Raising a lower bound a few operators at a time: 8 electrons in 7 orbitals of thioacetaldehyde with its C1–C2 bond stretched to 2.40 Å

Thioacetaldehyde (C₂H₄S, SMILES CC=S, with its heavy atoms numbered from the left), with its C1–C2 bond stretched from 1.48 to 2.40 Å. Its heavy atoms lie in the xy plane. Bond lengths in Å: C2–S 1.61. We keep 8 electrons in 7 atom-centred combinations of RHF/def2-SVP orbitals, and freeze the other 24. They are 1 = sp(C2→S), 2 = sp(S→C2), 3 = sp(C1→C2), 4 = sp(C2→C1), 5 = pz(C2), 6 = pz(S), 7 = p(S).

Let a_p and b_p remove an up and a down electron from orbital p, and E_pq = a_p†a_q + b_p†b_q. Then H = Σ h_pq E_pq + ½ Σ (pq|rs) (E_pq E_rs − δ_qr E_ps) is defined by these rounded integrals, with h_pq = h_qp and (pq|rs) = (qp|rs) = (rs|pq). Any others are set to zero. That can drop small repulsion integrals, apart from their mean field, which we add to h. With that and the rounding, this H is only a model of the active space. Energies are in millihartree.
h11 = −3484, h22 = −3143, h33 = −1855, h44 = −2975, h55 = −2966, h66 = −2780, h77 = −2764, h12 = −563, h13 = −13, h14 = −90, h17 = −6, h23 = 10, h24 = 33, h27 = 14, h34 = −79, h37 = −9, h47 = 111, h56 = −105
(11|11) = 819, (11|22) = 467, (11|33) = 236, (11|44) = 566, (11|55) = 608, (11|66) = 348, (11|77) = 340, (22|22) = 606, (22|33) = 177, (22|44) = 324, (22|55) = 352, (22|66) = 474, (22|77) = 466, (33|33) = 615, (33|44) = 314, (33|55) = 247, (33|66) = 160, (33|77) = 162, (44|44) = 663, (44|55) = 547, (44|66) = 264, (44|77) = 262, (55|55) = 610, (55|66) = 291, (55|77) = 278, (66|66) = 484, (66|77) = 426, (77|77) = 477
(12|12) = 20, (14|14) = 50, (15|15) = 73, (17|17) = 4, (24|24) = 8, (25|25) = 5, (26|26) = 51, (27|27) = 47, (34|34) = 9, (45|45) = 49, (47|47) = 4, (56|56) = 6, (67|67) = 27
(11|12) = 38, (11|13) = 8, (11|23) = −5, (11|34) = −24, (11|47) = −13, (22|12) = 39, (22|13) = 4, (22|23) = −10, (22|24) = −26, (22|34) = −7, (22|47) = −13, (22|56) = 8, (33|13) = −5, (33|14) = 9, (33|17) = −4, (33|24) = 14, (33|27) = −7, (33|34) = −10, (33|37) = −8, (33|47) = 6, (44|12) = 4, (44|14) = 24, (44|17) = −5, (44|24) = 24, (44|34) = −8, (44|47) = 8, (44|56) = −14, (55|12) = 12, (55|13) = 6, (55|24) = 12, (55|34) = −14, (55|56) = −10, (66|12) = 11, (66|23) = −6, (66|24) = −19, (66|34) = −4, (66|47) = −5, (77|12) = 9, (77|13) = 4, (77|23) = −6, (77|24) = −19, (77|47) = −5
(12|24) = −4, (12|47) = −5, (12|56) = 7, (13|14) = −7, (14|17) = −8, (14|27) = −14, (15|16) = 5, (15|25) = 6, (15|26) = 19, (15|45) = 26, (24|27) = −7, (25|26) = 10, (25|45) = 4, (26|45) = 5, (45|46) = −4

E₀ is the lowest energy of this finite-basis H for 8 electrons with total spin 0. ⟨H⟩ is linear in the moments γ_pq = ⟨E_pq⟩ and Γ(pq|rs) = ⟨E_pq E_rs⟩ − δ_qr γ_ps, the spin-free one- and two-electron reduced density matrices (RDMs). As H is real, we can take the state to be real, with γ_pq = γ_qp and Γ(pq|rs) = Γ(rs|pq) = Γ(qp|sr). Minimizing ⟨H⟩ over all values of the moments that meet a chosen set of necessary conditions is a semidefinite program, and gives a lower bound (the variational 2-RDM method, or bootstrap).

Our operators are the excitations E_pq, the triplet excitations M_pq = √6 b_p†a_q, the singlet pairs S_pq = b_q a_p + b_p a_q, the triplet pairs T_pq = √6 a_q a_p, the hole pairs S† and T†, and c_p = √2 a_p and c†. The square roots only clear fractions. Averaging a state over all directions of its spin leaves γ and Γ unchanged, so we always do so, for trial states too. Then γ and Γ determine the averages of our operators' products. Normal ordering gives
⟨E_pq†E_rs⟩ = δ_pr γ_qs + Γ(qp|rs)
⟨M_pq†M_rs⟩ = 3δ_pr γ_qs − Γ(qp|rs) − 2Γ(qs|rp)
⟨S_pq†S_rs⟩ = Γ(pr|qs) + Γ(ps|qr)

The N-representability conditions that we impose are:
- Sum rules, two for the number of electrons and one for the total spin: Σ γ_pp = 8, Σ_r Γ(pq|rr) = 7γ_pq and Σ_r Γ(pr|rq) = −2γ_pq.
- Box bounds: 0 ≤ γ_pp ≤ 2, 0 ≤ Γ(pp|qq) ≤ 4, and any other γ is within ±1 and Γ within ±2.
- ⟨A†A⟩ ≥ 0 for each single operator A above.
- The square O†O has ⟨O†O⟩ ≥ 0 for every real combination O of the operators in a chosen basis, so that their moment matrix ⟨A†B⟩ is positive semidefinite. It has a block for each type of operator, and the constant 1 counts as type E. Complete blocks give the P (S, T), Q (S†, T†) and G (E, M) conditions.

This H is small enough to diagonalize, so we do that first. To make a trial state, we take the main kets of the exact lowest state, and optimize and round their amplitudes. This trial state, which we don't normalize, gives an upper bound. In its kets, pq creates the singlet pair a_p†b_q† + a_q†b_p†, and pp creates a_p†b_p†.
ψ = 50|12 34 56 77⟩ + 45|11 34 56 77⟩ + 43|11 34 66 77⟩ + 40|22 34 56 77⟩ + 35|12 34 66 77⟩ + 30|11 44 66 77⟩ + 29|12 44 56 77⟩ + 27|12 44 66 77⟩ + 26|22 44 56 77⟩ + 25|11 44 56 77⟩ + 24|11 33 56 77⟩ + 24|22 34 55 77⟩ + 23|12 33 56 77⟩ + 23|12 34 55 77⟩ + 23|22 34 66 77⟩ + 20|11 33 66 77⟩ + 20|12 37 44 66⟩ + 19|11 37 44 66⟩ + 19|22 44 66 77⟩ + 17|11 34 55 77⟩ + 17|22 33 56 77⟩ + 17|22 37 44 66⟩ + 15|12 33 66 77⟩ + 15|12 37 44 56⟩ + 15|22 37 44 56⟩ + 15|22 44 55 77⟩ + 14|12 33 55 77⟩ + 13|12 44 55 77⟩ + 13|22 33 55 77⟩ + 11|11 33 55 77⟩ + 11|11 37 44 56⟩ − 10|11 33 47 66⟩ + 9|11 44 55 77⟩ − 9|12 33 47 66⟩ − 8|12 33 47 56⟩ − 8|22 33 47 56⟩ + 8|22 33 66 77⟩ − 7|11 33 47 56⟩ − 7|22 33 47 66⟩ + 7|22 37 44 55⟩ + 6|12 36 45 77⟩ + 5|11 36 45 77⟩ + 5|12 37 44 55⟩ + 5|22 36 45 77⟩ − 4|13 44 66 77⟩ − 4|22 33 47 55⟩ − 4|23 44 56 77⟩ − 4|23 44 66 77⟩ − 3|11 23 56 77⟩ + 3|11 37 44 55⟩ − 3|12 33 47 55⟩ − 3|13 44 56 77⟩ + 3|15 26 34 77⟩ + 2|13 22 56 77⟩ + |11 23 47 56⟩ + |12 33 44 66⟩
Its energy is U ≈ −14380.171, and its correlation energy, counted from the determinant of its most occupied natural orbitals, is 98. The orbitals hold 1.07, 0.93, 0.97, 1.16, 0.83, 1.17 and 1.88 electrons, each rounded separately. By the gap we mean U minus the lower bound, and by a gain or loss a rise or fall of the lower bound. We also solve with complete blocks beforehand, and use that bound and E₀ to judge our progress and decide when to stop.

We start from 49 operators, and add 29 by a quick search that, after each solve, takes the candidate with the highest estimated gain per operator. That gives this basis:
Complete blocks: S†, T†
Block E: E11, E21, E22, E31, E32, E41, E42, E44, E55, E56, E66, E72, E77
Block M: M31, M32
Block S: S11, S12, S14, S15, S16, S24, S25, S26, S33, S34, S44, S47, S55, S56
The bound is then −14479.3.

At each step we look for single operators or small groups that would rule out the current minimizer, and shortlist them, mainly by cheap estimates that use ψ. We try each candidate by solving again, and keep the one that raises the bound most per operator. Those that we show or work through are picked afterwards: the winner, and a sample that favours large gains and violations. Choices are made before rounding, and ties or very near ties are broken arbitrarily. Gains, losses and computed bounds follow from the rounded gaps, so a very small gain or loss shows as zero. Moments, matrix entries, weights and other diagnostics are each rounded from unrounded values, so they can disagree in the last digits, or show as zero when small. Numbers are computed in floating point unless they are called proved. Proved bounds are rounded outwards, and the windows between them come from the printed numbers, as do percentages. By the minimizer we mean the optimal moments, taken near their analytic centre if they aren't unique.

In tables, O combines the new operators, and perhaps some already in the basis, so that its square has a negative average at the minimizer.

Steps 1 to 3, showing only what we keep:
step | gap | add | O | ⟨O†O⟩ | in ψ | gain
1 | 99.1 | E65 | E65 + 0.9 E55 − 0.9 E66 − 0.7 E77 + 0.5 E44 | −0.46 | 0.28 | 13.4
2 | 85.7 | E12 | E12 + E22 − 0.9 E11 − 0.6 E44 − 0.5 E21 + 0.5 E65 | −0.27 | 0.21 | 7.9
3 | 77.8 | E43 | E22 − 0.6 E21 + 0.4 E43 − 0.4 E44 − 0.4 E55 | −0.11 | 0.12 | 8.7

If a square averages to −v at the minimizer, forcing it up to zero should raise the bound by about kv²/2, where k is its stiffness. A new operator often gains more than that, since it allows other squares too. One extra solve gives the stiffness of every square: 1/k = gᵀ(∇²Φ)⁻¹g, where g is the gradient of that average with respect to the independent moments, and Φ = −μ Σ log det is the interior-point solver's barrier, summed over the blocks and scalar inequalities, at the central path's point with μ = gap/200.

Step 4. The gap is 69.1. We try 31 candidates, and show 6.
The off-diagonal moments that lower the minimizer's energy most, relative to ψ, are γ47 = −0.39 (−0.30 in ψ; coefficient 222 in ⟨H⟩, counting every term with this moment), γ14 = 0.14 (0.04 in ψ; coefficient −180 in ⟨H⟩), Γ(45|54) = −0.69 (−0.54 in ψ; coefficient 49 in ⟨H⟩) and Γ(26|26) = −0.14 (0.00 in ψ; coefficient 51 in ⟨H⟩).
add | lowest eigenvector of the enlarged matrix | eigenvalue −v | eigenvector's square in ψ | k | kv²/2 | gain
1 | 0.4 E22 + 0.3 E11 + 0.2 E32 − 0.7 + … | −0.016 | 0.015 | 6300 | 0.8 | 3.6
E33, E74 | 0.6 E74 + 0.5 E33 − 0.3 E22 − 0.3 E11 + … | −0.29 | 0.076 | 64 | 2.7 | 7.0
M65 | 0.6 M32 − 0.6 M31 − 0.5 M65 | −0.20 | 0.14 | 21 | 0.4 | 0.6
S35 | 0.7 S26 − 0.6 S16 + 0.3 S35 + 0.2 S25 + … | −0.050 | 0.043 | 230 | 0.3 | 0.5
S37 | 0.7 S33 − 0.5 S37 − 0.3 S34 + 0.2 S14 + … | −0.36 | 0.13 | 54 | 3.5 | 6.8
T12, T24 | T12 + 0.2 T24 | −0.090 | 0.077 | 280 | 1.1 | 1.2
We keep S37, which takes a singlet pair from sp(C1→C2) and p(S).

The dual solution is a certificate: it writes ⟨H⟩ as the bound plus nonnegative terms, such as weighted squares. A term's slack is its value in ψ, so the slacks add up to the gap and show where the bound, or ψ, falls short. In a tight certificate, an operator's square can therefore have a large weight only if the operator nearly annihilates ψ. A certificate's split into squares isn't unique, so squares that we quote in different places can come from different splits.

Step 5. The gap is 62.3. We try 29 candidates, and show 9.
Terms with most slack, taking at most one from each block: the square of E11 + 0.9 E44 − 0.89 E66 + 0.85 E55 + … with weight 46 has 10; the square of S66† + 0.93 S77† + 0.88 S22† + 0.65 S12† + … with weight 20 has 9; the square of T16† + 0.96 T35† + 0.88 T67† − 0.61 T57† + … with weight 6.9 has 3.0.
(a) The minimizer has Γ(26|64) = −0.22 (−0.01 in ψ; coefficient 0 in ⟨H⟩) and Γ(16|64) = 0.20 (−0.03 in ψ; coefficient 0 in ⟨H⟩). For A = S26, B = S16 and C = S46,
⟨A†A⟩ = Γ(22|66) + Γ(26|62) = 0.46
⟨A†B⟩ = Γ(12|66) + Γ(16|62) = 0.57, ⟨B†B⟩ = Γ(11|66) + Γ(16|61) = 0.72
⟨A†C⟩ = Γ(24|66) + Γ(26|64) = −0.17, ⟨B†C⟩ = Γ(14|66) + Γ(16|64) = 0.28, ⟨C†C⟩ = Γ(44|66) + Γ(46|64) = 0.74
So O = A − 0.9B + 0.5C has ⟨O†O⟩ = −0.22, against 0.20 in ψ.
Adding S46 would give the enlarged matrix the lowest eigenvalue −0.12, whose eigenvector's square has stiffness 150, which suggests a gain of 1.1. It gains 3.2.
(b) The minimizer has Γ(15|63) = 0.17 (0.00 in ψ; coefficient 0 in ⟨H⟩) and Γ(55|66) = 0.85 (0.66 in ψ). For A = M65, B = M31, C = M32 and D = M66,
⟨A†A⟩ = 3γ55 − 2Γ(55|66) − Γ(56|65) = 0.29
⟨A†B⟩ = −Γ(13|65) − 2Γ(15|63) = −0.31, ⟨B†B⟩ = 3γ11 − 2Γ(11|33) − Γ(13|31) = 1.48
⟨A†C⟩ = −Γ(23|65) − 2Γ(25|63) = 0.20, ⟨B†C⟩ = 3γ12 − 2Γ(12|33) − Γ(13|32) = 1.41, ⟨C†C⟩ = 3γ22 − 2Γ(22|33) − Γ(23|32) = 1.33
⟨A†D⟩ = 3γ56 − 3Γ(56|66) = 0.90, ⟨B†D⟩ = −Γ(13|66) − 2Γ(16|63) = 0.34, ⟨C†D⟩ = −Γ(23|66) − 2Γ(26|63) = −0.24, ⟨D†D⟩ = 3γ66 − 3Γ(66|66) = 1.89
So O = A + 0.7B − 0.7C − 0.5D has ⟨O†O⟩ = −1.3, against 0.07 in ψ.
Adding M65 and M66 would give eigenvalue −0.56 and stiffness 17, so we expect 2.7. They gain 2.3, and separately they gain 1.1 and 0.9.
Gains from other candidates: the constant → 2.6; E24 → 2.4; E47 → 1.8; E73 → 0.9; E74 → 2.7; M66 → 0.9; S23 → 2.1.
We keep S46, which takes a singlet pair from sp(C2→C1) and pz(S).

Step 6. The gap is 59.1. We try 29 candidates, and show 9.
Slack in each block or other part of the certificate, leaving out any that rounds to zero: E 14, S 5, S† 31, T† 9.
The minimizer has Γ(77|77) = 1.53 (1.76 in ψ) and γ47 = −0.36 (−0.30 in ψ; coefficient 222 in ⟨H⟩). For A = E74, B = E77, C = E44 and D = E72,
⟨A†A⟩ = γ44 + Γ(47|74) = 0.243
⟨A†B⟩ = γ47 + Γ(47|77) = −0.699, ⟨B†B⟩ = γ77 + Γ(77|77) = 3.28
⟨A†C⟩ = Γ(44|47) = −0.267, ⟨B†C⟩ = Γ(44|77) = 2.084, ⟨C†C⟩ = γ44 + Γ(44|44) = 1.61
⟨A†D⟩ = γ24 + Γ(27|74) = −0.055, ⟨B†D⟩ = γ27 + Γ(27|77) = −0.132, ⟨C†D⟩ = Γ(27|44) = −0.094, ⟨D†D⟩ = γ22 + Γ(27|72) = 0.11
So O = A + 0.6B − 0.5C + 0.5D has ⟨O†O⟩ = −0.056, against 0.15 in ψ.
Adding E74 would give eigenvalue −0.10 and stiffness 240, so we expect 1.2. It gains 3.0.
Other candidates:
add | eigenvector | −v | in ψ | k | kv²/2 | gain
E24 | 0.5 E65 + 0.5 E55 − 0.5 E66 + 0.3 E24 + … | −0.082 | 0.071 | 410 | 1.4 | 3.0
E24, E33, E34 | 0.6 E33 − 0.3 E22 − 0.3 E34 − 0.3 E32 + … | −0.22 | 0.062 | 95 | 2.3 | 9.9
E34 | 0.5 E44 + 0.5 E32 − 0.4 E31 + 0.3 E34 + … | −0.068 | 0.058 | 320 | 0.7 | 1.4
M41 | 0.8 M32 − 0.5 M31 + 0.4 M41 | −0.051 | 0.062 | 100 | 0.1 | 0.4
S13, S23, S66 | 0.5 S23 + 0.4 S56 − 0.4 S13 − 0.3 S66 + … | −0.54 | 0.019 | 3.4 | 0.5 | 5.4
S23 | 0.6 S23 − 0.4 S33 − 0.4 S55 + 0.4 S34 + … | −0.32 | 0.083 | 12 | 0.6 | 2.6
S45 | 0.8 S45 − 0.5 S46 − 0.3 S25 + 0.2 S26 + … | −0.25 | 0.043 | 65 | 2.0 | 2.4
S66 | 0.6 S11 − 0.6 S12 + 0.5 S66 − 0.3 S56 + … | −0.25 | 0.027 | 45 | 1.4 | 2.2
We keep E24, E33 and E34.

Step 7. The gap is 49.2. We try 30 candidates, and show 11.
(a) The minimizer has Γ(77|77) = 1.51 (1.76 in ψ) and γ77 = 1.74 (1.88 in ψ). For A = E44, B = E77, C = E33 and D = E47,
⟨A†A⟩ = γ44 + Γ(44|44) = 1.71
⟨A†B⟩ = Γ(44|77) = 2.116, ⟨B†B⟩ = γ77 + Γ(77|77) = 3.25
⟨A†C⟩ = Γ(33|44) = 0.971, ⟨B†C⟩ = Γ(33|77) = 1.732, ⟨C†C⟩ = γ33 + Γ(33|33) = 1.25
⟨A†D⟩ = γ47 + Γ(44|47) = −0.618, ⟨B†D⟩ = Γ(47|77) = −0.331, ⟨C†D⟩ = Γ(33|47) = −0.433, ⟨D†D⟩ = γ77 + Γ(47|74) = 0.90
So O = A − B + 0.8C + 0.7D has ⟨O†O⟩ = −0.14, against 0.11 in ψ.
Adding E47 would give eigenvalue −0.11 and stiffness 320, so we expect 1.9. It gains 3.4.
(b) The minimizer has Γ(45|54) = −0.67 (−0.54 in ψ; coefficient 49 in ⟨H⟩), Γ(44|55) = 0.85 (0.91 in ψ), Γ(45|64) = −0.47 (−0.52 in ψ; coefficient −8 in ⟨H⟩), Γ(44|56) = 1.07, Γ(44|66) = 1.44 and Γ(46|64) = −0.68. For O = S45 − 0.6 S46,
⟨O†O⟩ = [Γ(44|55) + Γ(45|54)] + 0.36[Γ(44|66) + Γ(46|64)] − 1.2[Γ(44|56) + Γ(45|64)] = 0.18 + 0.27 − 0.72 = −0.27, against 0.065 in ψ.
Adding S45 would give eigenvalue −0.20 and stiffness 88, so we expect 1.8. It gains 1.7.
Gains from other candidates: E13 → 0.7; E14 → 1.2; E27 → 1.3; E71, E73 and E74 → 6.5; E74 → 3.3; M55, M65 and M66 → 1.3; S23 → 0.7; S66 → 2.5; S77 → 1.0.
We keep E47, which moves an electron from p(S) to sp(C2→C1).

Step 8. The gap is 45.8. We try 30 candidates, and show 11.
(a) The minimizer has Γ(16|26) = 0.17 (0.00 in ψ; coefficient 0 in ⟨H⟩), Γ(16|16) = −0.12 (0.00 in ψ; coefficient 0 in ⟨H⟩), Γ(11|11) = 0.48, Γ(11|12) = 0.523, Γ(11|22) = 0.58, Γ(12|21) = 0.58 and Γ(66|66) = 0.58. For O = S11 − 0.9 S12 + 0.4 S66,
⟨O†O⟩ = 2Γ(11|11) + 0.81[Γ(11|22) + Γ(12|21)] + 0.32Γ(66|66) − 3.6Γ(11|12) + 1.6Γ(16|16) − 1.44Γ(16|26) = 0.96 + 0.94 + 0.19 − 1.88 − 0.19 − 0.24 = −0.22, against 0.19 in ψ.
Adding S66 would give eigenvalue −0.30 and stiffness 41, so we expect 1.8. It gains 2.4.
(b) The minimizer has γ24 = −0.04 (0.01 in ψ; coefficient 66 in ⟨H⟩) and Γ(27|77) = −0.06 (0.01 in ψ; coefficient 0 in ⟨H⟩). For A = E72, B = E74, C = E31 and D = E77,
⟨A†A⟩ = γ22 + Γ(27|72) = 0.089
⟨A†B⟩ = γ24 + Γ(27|74) = −0.044, ⟨B†B⟩ = γ44 + Γ(47|74) = 0.286
⟨A†C⟩ = Γ(13|72) = −0.171, ⟨B†C⟩ = Γ(13|74) = −0.036, ⟨C†C⟩ = γ11 + Γ(13|31) = 0.557
⟨A†D⟩ = γ27 + Γ(27|77) = −0.110, ⟨B†D⟩ = γ47 + Γ(47|77) = −0.691, ⟨C†D⟩ = Γ(13|77) = −0.082, ⟨D†D⟩ = γ77 + Γ(77|77) = 3.40
So O = A + 0.5B + 0.4C + 0.15D has ⟨O†O⟩ = −0.016, against 0.059 in ψ.
Adding E74 would give eigenvalue −0.091 and stiffness 370, so we expect 1.5. It gains 4.1.
Gains from other candidates: E17 → 1.9; E27 → 1.5; E71, E73 and E74 → 6.9; M65 and M66 → 0.3; S13 → 0.3; S23 → 0.5; S45 → 1.0; S77 → 1.6; T12 and T24 → 0.9.
We keep E74, which moves an electron from sp(C2→C1) to p(S).

Step 9. The gap is 41.7. We try 28 candidates, and show 8.
Slack by part: single operators 0.1, E 8.6, S 5.0, S† 23.7, T† 4.3.
Terms with most slack: the square of S66† + 0.98 S77† + 0.75 S22† + 0.52 S12† + … with weight 23 has 8; the square of E44 + 0.93 E55 + 0.91 E11 − 0.9 E22 + … with weight 56 has 5; the square of S26 − 0.82 S16 − 0.44 S15 + 0.41 S25 + … with weight 41 has 1.7.
(a) The minimizer has Γ(16|26) = 0.17 (0.00 in ψ; coefficient 0 in ⟨H⟩) and Γ(16|16) = −0.12 (0.00 in ψ; coefficient 0 in ⟨H⟩). For A = S11, B = S12, C = S66 and D = S56,
⟨A†A⟩ = 2Γ(11|11) = 0.97
⟨A†B⟩ = 2Γ(11|12) = 1.05, ⟨B†B⟩ = Γ(11|22) + Γ(12|21) = 1.17
⟨A†C⟩ = 2Γ(16|16) = −0.24, ⟨B†C⟩ = 2Γ(16|26) = 0.33, ⟨C†C⟩ = 2Γ(66|66) = 1.10
⟨A†D⟩ = 2Γ(15|16) = 0.05, ⟨B†D⟩ = Γ(15|26) + Γ(16|25) = −0.09, ⟨C†D⟩ = 2Γ(56|66) = 1.10, ⟨D†D⟩ = Γ(55|66) + Γ(56|65) = 1.37
So O = A − B + 0.9C − 0.7D has ⟨O†O⟩ = −1.0, against 0.08 in ψ.
Adding S66 would give eigenvalue −0.32 and stiffness 43, so we expect 2.2. It gains 2.5.
(b) The minimizer has Γ(17|72) = −0.87 (−0.92 in ψ; coefficient 0 in ⟨H⟩). For A = E71, B = E72 and C = E44,
⟨A†A⟩ = γ11 + Γ(17|71) = 0.094
⟨A†B⟩ = γ12 + Γ(17|72) = 0.100, ⟨B†B⟩ = γ22 + Γ(27|72) = 0.085
⟨A†C⟩ = Γ(17|44) = 0.12, ⟨B†C⟩ = Γ(27|44) = −0.08, ⟨C†C⟩ = γ44 + Γ(44|44) = 1.71
So O = A − B − 0.1C has ⟨O†O⟩ = −0.044, against 0.018 in ψ.
Adding E71 would give eigenvalue −0.046 and stiffness 580, so we expect 0.6. It gains 1.7.
Gains from other candidates: E17 → 1.1; E26, E61 and E62 → 1.0; M26, M61 and M62 → 1.7; S45 → 1.3; S67 → 0.5; T12 and T24 → 0.5.
We keep S66, which takes a singlet pair from pz(S). The operator S66 − 1.2 S56 takes an electron from the antibonding combination of pz(S) and pz(C2), φ6 − 1.2φ5 (where φ_p is orbital p), which holds only 0.10 electrons. So its square averages to only 0.22 in ψ, against 1.0 for S66 alone. The new certificate has S66 in the square of S11 − 0.91 S12 + 0.48 S55 − 0.29 S56 + 0.19 S66 + …, with weight 20.

Step 10. The gap is 39.2. We try 27 candidates, and show 6.
Off the diagonal, the energy is lowered most by γ14 = 0.09 (0.04 in ψ; coefficient −180 in ⟨H⟩), Γ(45|54) = −0.69 (−0.54 in ψ; coefficient 49 in ⟨H⟩) and γ47 = −0.327 (−0.298 in ψ; coefficient 222 in ⟨H⟩).
add | eigenvector | −v | in ψ | k | kv²/2 | gain
E71 | 0.7 E71 − 0.6 E72 + 0.2 E42 − 0.2 E74 + … | −0.048 | 0.016 | 540 | 0.6 | 1.7
M65, M66 | 0.7 M65 + 0.5 M31 − 0.4 M32 − 0.3 M66 | −0.30 | 0.032 | 8.7 | 0.4 | 0.5
S17 | 0.5 S11 + 0.5 S33 − 0.5 S12 − 0.07 S17 + … | −0.0050 | 0.042 | 780 | <0.1 | 0.1
S45 | 0.8 S45 − 0.5 S46 + 0.2 S16 − 0.1 S26 + … | −0.16 | 0.043 | 100 | 1.3 | 1.7
S77 | 0.6 S11 − 0.6 S12 − 0.3 S37 + 0.2 S77 + … | −0.073 | 0.073 | 180 | 0.5 | 1.4
T12, T24 | T12 + 0.1 T24 | −0.022 | 0.016 | 1400 | 0.3 | 0.5
We keep E71, which moves an electron from sp(C2→S) to p(S). The operator E71 − 1.1 E72 takes an electron from the antibonding combination of sp(C2→S) and sp(S→C2), φ1 − 1.1φ2, which holds only 0.018 electrons. So its square averages to only 0.0036 in ψ, against 0.058 for E71 alone. The new certificate has E71 in the square of E72 − 0.94 E71 − 0.37 E42 + 0.33 E41 + …, with weight 35.

Step 11. The gap is 37.5. We try 27 candidates, and show 9.
add | eigenvector | −v | in ψ | k | kv²/2 | gain
E17 | 0.7 E72 − 0.5 E71 − 0.2 E66 − 0.2 E17 + … | −0.030 | 0.038 | 1800 | 0.8 | 1.6
E27 | 0.7 E72 − 0.6 E71 − 0.2 E66 + 0.2 E27 + … | −0.031 | 0.041 | 1500 | 0.7 | 1.5
M43, M55, M56 | 0.7 M56 − 0.6 M55 + 0.4 M43 − 0.07 M32 + … | −0.21 | 0.12 | 40 | 0.9 | 0.8
M65 | 0.7 M32 − 0.6 M31 − 0.4 M65 | −0.046 | 0.10 | 18 | <0.1 | 0.0
S13, S23 | 0.6 S23 − 0.4 S13 + 0.4 S56 − 0.4 S55 + … | −0.26 | 0.018 | 2.7 | 0.1 | 0.7
S23 | 0.5 S23 + 0.5 S56 − 0.5 S55 − 0.3 S44 + … | −0.14 | 0.072 | 8.0 | 0.1 | 0.5
S45 | 0.8 S45 − 0.5 S46 + 0.3 S16 − 0.2 S25 + … | −0.12 | 0.043 | 120 | 0.9 | 1.4
S57 | 0.8 S15 − 0.6 S25 − 0.1 S26 − 0.09 S57 + … | −0.0060 | 0.014 | 2400 | <0.1 | 0.2
S77 | 0.6 S11 − 0.6 S12 − 0.3 S37 + 0.2 S77 + … | −0.062 | 0.066 | 240 | 0.5 | 0.9
We keep E17, which moves an electron from p(S) to sp(C2→S).

Step 12. The gap is 35.9. We try 26 candidates, and show 11.
(a) The minimizer has Γ(45|54) = −0.68 (−0.54 in ψ; coefficient 49 in ⟨H⟩), Γ(44|56) = 1.06 (1.02 in ψ; coefficient −28 in ⟨H⟩), Γ(44|55) = 0.88, Γ(44|66) = 1.43, Γ(45|64) = −0.52 and Γ(46|64) = −0.55. For O = S45 − 0.6 S46,
⟨O†O⟩ = [Γ(44|55) + Γ(45|54)] + 0.36[Γ(44|66) + Γ(46|64)] − 1.2[Γ(44|56) + Γ(45|64)] = 0.200 + 0.317 − 0.648 = −0.131, against 0.065 in ψ.
Adding S45 would give eigenvalue −0.12 and stiffness 120, so we expect 0.9. It gains 1.3.
(b) The minimizer has Γ(36|54) = −0.14 (−0.35 in ψ; coefficient 0 in ⟨H⟩) and Γ(55|56) = 0.28 (0.32 in ψ; coefficient −20 in ⟨H⟩). For A = M56, B = M55 and C = M43,
⟨A†A⟩ = 3γ66 − 2Γ(55|66) − Γ(56|65) = 1.48
⟨A†B⟩ = 3γ56 − 3Γ(55|56) = 1.73, ⟨B†B⟩ = 3γ55 − 3Γ(55|55) = 1.93
⟨A†C⟩ = −Γ(34|56) − 2Γ(36|54) = −0.52, ⟨B†C⟩ = −Γ(34|55) − 2Γ(35|54) = −0.07, ⟨C†C⟩ = 3γ33 − 2Γ(33|44) − Γ(34|43) = 0.60
So O = A − 0.8B + 0.6C has ⟨O†O⟩ = −0.39, against 0.25 in ψ.
Adding M43, M55 and M56 would give eigenvalue −0.20 and stiffness 44, so we expect 0.9. They gain 0.8, though none of them helps alone.
Gains from other candidates: E14 → 1.1; E23 → 0.5; E27 → 0.3; M34, M65 and M66 → 1.5; M65 → 0.0; S13 → 0.3; S13 and S23 → 0.6; S22 → 0.4; S23 → 0.5.
We keep S45, which takes a singlet pair from sp(C2→C1) and pz(C2). The operator S45 − 0.8 S46 takes an electron from the antibonding combination of pz(C2) and pz(S), φ5 − 0.8φ6, which holds only 0.10 electrons. So its square averages to only 0.087 in ψ, against 0.38 for S45 alone. The new certificate has S45 in the square of S45 − 0.55 S46 + 0.18 S16 − 0.18 S25 + …, with weight 23, and its cross terms with S45 supply −25 of the coefficient −28 of Γ(44|56) in ⟨H⟩.

Step 13. The gap is 34.6. We try 40 candidates, and show 9.
(a) The minimizer has Γ(25|35) = 0.078 (0.00 in ψ; coefficient 0 in ⟨H⟩), Γ(15|35) = −0.068 (0.00 in ψ; coefficient 0 in ⟨H⟩), Γ(11|33) = 1.07, Γ(12|33) = 0.946, Γ(13|31) = −0.51, Γ(13|32) = −0.475, Γ(22|33) = 0.91, Γ(23|32) = −0.48 and Γ(55|55) = 0.16. For O = S23 − 0.9 S13 − 0.7 S55,
⟨O†O⟩ = [Γ(22|33) + Γ(23|32)] + 0.81[Γ(11|33) + Γ(13|31)] + 0.98Γ(55|55) − 1.8[Γ(12|33) + Γ(13|32)] − 2.8Γ(25|35) + 2.52Γ(15|35) = 0.43 + 0.45 + 0.16 − 0.85 − 0.22 − 0.17 = −0.20, against 0.18 in ψ.
Adding S13 and S23 would give eigenvalue −0.38 and stiffness 2.3, so we expect 0.2. They gain 0.7, and separately they gain 0.3 and 0.4.
(b) The minimizer has Γ(34|73) = 0.59 (0.53 in ψ; coefficient 0 in ⟨H⟩) and γ37 = 0.33 (0.29 in ψ; coefficient −18 in ⟨H⟩). For A = E73, B = E43, C = E55 and D = E77,
⟨A†A⟩ = γ33 + Γ(37|73) = 0.245
⟨A†B⟩ = Γ(34|73) = 0.586, ⟨B†B⟩ = γ33 + Γ(34|43) = 1.463
⟨A†C⟩ = Γ(37|55) = 0.210, ⟨B†C⟩ = Γ(34|55) = 0.662, ⟨C†C⟩ = γ55 + Γ(55|55) = 1.01
⟨A†D⟩ = γ37 + Γ(37|77) = 0.655, ⟨B†D⟩ = Γ(34|77) = 1.480, ⟨C†D⟩ = Γ(55|77) = 1.58, ⟨D†D⟩ = γ77 + Γ(77|77) = 3.53
So O = A − 0.4B + 0.3C − 0.15D has ⟨O†O⟩ = −0.013, against 0.028 in ψ.
Adding E73 would give eigenvalue −0.049 and stiffness 270, so we expect 0.3. It gains 1.1.
Gains from other candidates: E13 → 0.7; E14 → 0.9; E25, E26 and E63 → 0.0; M34, M65 and M66 → 0.8; S23 → 0.4; S77 → 0.6; T12, T23 and T24 → 0.3.
We keep E73, which moves an electron from sp(C1→C2) to p(S). The operator E73 − 0.4 E43 puts an electron into the combination of orbitals φ7 − 0.4φ4, which already holds 1.99 electrons. So its square averages to only 0.025 in ψ, against 0.22 for E73 alone. The new certificate has E73 in the square of E11 + 0.97 E73 + 0.94 E32 − 0.5 E43 + …, with weight 13.

Step 14. The gap is 33.5. We try 40 candidates, and show 6.
add | eigenvector | −v | in ψ | k | kv²/2 | gain
E14 | 0.5 E14 + 0.4 E33 + 0.4 E24 − 0.3 E71 + … | −0.028 | 0.013 | 1200 | 0.5 | 0.8
M34, M44, M65 | 0.6 M34 + 0.6 M65 + 0.4 M44 − 0.3 M32 + … | −0.18 | 0.19 | 32 | 0.5 | 0.6
M34, M65, M66 | 0.8 M65 − 0.3 M66 − 0.3 M32 + 0.3 M31 + … | −0.25 | 0.083 | 17 | 0.5 | 1.0
S23 | 0.6 S23 + 0.5 S56 − 0.5 S55 − 0.3 S66 + … | −0.22 | 0.072 | 5.9 | 0.1 | 0.3
S27 | 0.5 S55 − 0.5 S56 − 0.3 S33 + 0.09 S27 + … | −0.0065 | 0.033 | 350 | <0.1 | 0.0
T12, T24, T27 | T12 + 0.1 T24 + 0.05 T27 | −0.018 | 0.014 | 1700 | 0.3 | 0.3
We keep E14, which moves an electron from sp(C2→C1) to sp(C2→S). The operator E14 + 0.9 E24 puts an electron into the bonding combination of sp(C2→S) and sp(S→C2), φ1 + 0.9φ2, which already holds 1.98 electrons. So its square averages to only 0.024 in ψ, against 0.55 for E14 alone. The new certificate has E14 in the square of E33 − 0.69 E11 + 0.45 E43 + 0.24 E14 + …, with weight 58.

At step 13 we also tried adding many operators at once and pruning them, but got no better small group. With 16 operators added, the bound is −14412.9 and the gap is 32.7. We stop here to keep the program small.

To judge what completing one block would gain, we can add up kv²/2 over the negative eigenvectors that it would have at the last minimizer:
block | lowest eigenvalue | Σ kv²/2 | gain
E | −0.34 | 2.6 | 10.1
M | −0.80 | 6.2 | 9.6
S | −0.45 | 1.4 | 3.8
T | −0.066 | 0.4 | 1.2
Completing every block, which gives all of P, Q and G, would leave a gap of 16.34. Adding the T1 and T2 conditions as well, ⟨O†O + OO†⟩ ≥ 0 for every cubic O, would leave 7.69.

To see which of the first 13 choices still matter, we take each out of the final basis in turn:
operators | gain when added | loss if removed now
E65 | 13.4 | 8.8
E12 | 7.9 | 9.6
E43 | 8.7 | 4.9
S37 | 6.8 | 1.6
S46 | 3.2 | 5.6
E24, E33, E34 | 9.9 | 8.3
E47 | 3.4 | 3.3
E74 | 4.1 | 3.3
S66 | 2.5 | 2.8
E71 | 1.7 | 2.0
E17 | 1.6 | 1.3
S45 | 1.3 | 1.2
E73 | 1.1 | 1.0

The sum-of-squares certificate for the conditions that we chose, rounded to rational numbers and verified in exact arithmetic, proves E₀ ≥ −14412.9. These are some of its main squares:
weight | operator | slack
118 | E22 − 0.56 E21 + 0.5 E12 − 0.49 E55 + … | 1.9
91 | E11 − 0.47 E66 − 0.47 E33 − 0.44 E12 + … | 1.7
86 | S12† + 0.72 S11† + 0.54 S22† + 0.1 S55† + … | 1.4
74 | S15† + 0.8 S25† + 0.25 S45† + 0.07 S35† + … | 1.4
40 | T16† + 0.55 T26† − 0.31 T25† − 0.18 T67† + … | 0.9
26 | T25† + 0.77 T15† + 0.43 T26† − 0.08 T46† + … | 0.4
To see why E22 and E21 go together, note that E22|22 34 56 77⟩ = E21|12 34 56 77⟩. These kets have amplitudes 40 and 50 in ψ, so they cancel in E22 − 0.8 E21. Its square averages to 0.055 in ψ, against 1.3 for E22 alone.

With the trial state, we have proved −14412.9 ≤ E₀ ≤ −14380.1, a window of 32.8, or 33% of ψ's correlation energy. Our earlier diagonalization gave E₀ ≈ −14387.4, so the lower bound is off by 25.5 and the upper by 7.3.